The ground-state spin of Mn₁₂ as a cubane inside an eight-membered ring

All 12 sites are Mn³⁺ (s = 2). H = Σ J Sᵢ·Sⱼ over 26 bonds (model values, cm⁻¹):
J = 12 on 1–5, 2–7, 3–9, 4–11
J = −8 on 1–2, 1–3, 1–4, 2–3, 2–4, 3–4
J = 6 on 1–6, 1–12, 2–6, 2–8, 3–8, 3–10, 4–10, 4–12, 5–6, 5–12, 6–7, 7–8, 8–9, 9–10, 10–11, 11–12
Without diagonalizing, which total spin from 0 to 24 has the least energy E(S)? M is the total Sᶻ.

Bounds are rounded outwards (lower ones down, upper ones up). Differences and the percentage come from the printed bounds.

Lieb–Mattis fails on the loop 1–5–6–1, with its 3 antiferromagnetic bonds. A best collinear state turns 5, 7, 9, 11 down and frustrates 1–6, 1–12, 2–6, 2–8, 3–8, 3–10, 4–10, 4–12, for an energy −768 + 2×192 = −384 and |M| = 8. Others tie with it at |M| = 0 and 4.

S(A) sums the spins on the sites A, and a ⊗ b → c gives the sizes of two spins and of their sum. In a coupled state Sᵢ acts as gᵢS(A) (projection theorem), with g = 1 at first. Joining A to B adds the energy K times the product S(A)·S(B), where K = Σ J gᵢgⱼ over the bonds between them:
  Align S(1,2,3,4) to 8: g = 1/4, inner bonds −6×8×4 = −192.
  Align S(5,7,9,11) to 8: g = 1/4.
  Align S(6,8,10,12) to 8: g = 1/4.
  S(1,2,3,4) with S(6,8,10,12), 8 ⊗ 8 → 8: product (72 − 72 − 72)/2 = −36, K = 8×6×(1/4)×(1/4) = 3, energy −108; g scales by 1/2 and 1/2.
  S(1,2,3,4,6,8,10,12) with S(5,7,9,11), 8 ⊗ 8 → 0: product (0 − 72 − 72)/2 = −72, K = 4×12×(1/8)×(1/4) + 8×6×(1/8)×(1/4) = 3, energy −216.
So min E ≤ −192 − 108 − 216 = −516, with S = 0. A matrix-product state certifies E(0) ≤ −535.97. Any sector with a lower bound above that is out.

Split H − 24M into solvable pieces and their symmetry images, whose minima add up to a lower bound. M′ is a piece's own M:
  −8 S₁·S₂ is least at 2 ⊗ 2 → 4: 8×(−4) = −32; likewise S₁·S₄, S₂·S₃ and S₃·S₄
  −8 S₁·S₃ is least at 2 ⊗ 2 → 4: 8×(−4) = −32; likewise S₂·S₄
  3 S(1,5,6)² − 12M′ is least at spin 1: 3×2 − 12×1 = −6 [8 images]
Bonds in several pieces get their full J: 2×6 = 12 on 1–5 (and bonds equivalent by symmetry). The pieces' fields total 2×12 = 24 on every site. Subtract the squares' s(s+1) terms, 432. The sum is −4×32 − 2×32 − 8×6 − 432 = −672, so at M = S, E(S) ≥ −672 + 24S. That reaches −535.97 at S ≈ 5.67, and excludes S ≥ 6.

A moment bound minimizes ⟨H⟩ requiring only ⟨O†O⟩ ≥ 0 for spin polynomials O of a given degree (at degree 3, scalars and vectors on connected sites), and that S² acts as S(S+1) in the moments used. Optimality adds two facts about a sector's lowest state: ⟨[H, Sᵢ·Sⱼ×Sₖ]⟩ = 0, and ⟨[O, [H, O]]⟩ ≥ 0 for O = Σ c Sᵢ·Sⱼ. Certified bounds on E(S) (costs are for S = 0), with a dash where one wasn't run:
S | multiplets | degree 1 (13 moments, <0.1 s) ≥ | degree 2 (330, 0.2 s) ≥ | + optimality (330, 0.6 s) ≥ | + degree 3 (2624, 13 s) ≥ | trial ≤
0 | 383,251 | −720.01 | −542.65 | −542.03 | −536.80 | −535.97
1 | 1,106,886 | −717.01 | −540.34 | −539.78 | −534.82 | −533.94
2 | 1,709,566 | −711.01 | −534.93 | – | – | –
3 | 2,134,286 | −702.01 | −526.46 | – | – | –
4 | 2,353,626 | −690.01 | −514.92 | – | – | –
5 | 2,371,666 | −675.01 | −500.31 | – | – | –
The spins not listed are already excluded.

Degree 1 removes none; degree 2 removes S = 2 to 5; optimality removes none; degree 3 removes S = 1. E(0) is enclosed to 0.83 cm⁻¹ (0.15% of 535.97). So the ground state has S = 0. The lowest level of another spin lies between −534.93 + 535.97 = 1.04 and −533.94 + 536.8 = 2.86 cm⁻¹ higher.

Uncertified, symmetrized ⟨Sᵢ·Sⱼ⟩ at S = 0 in the last relaxation (trial state in brackets), for one bond of each symmetry class: 3.84 (3.85) on 1–2, 3.82 (3.82) on 1–3, −2.59 (−2.58) on 1–5, −2.34 (−2.34) on 1–6, −2.42 (−2.40) on 5–6.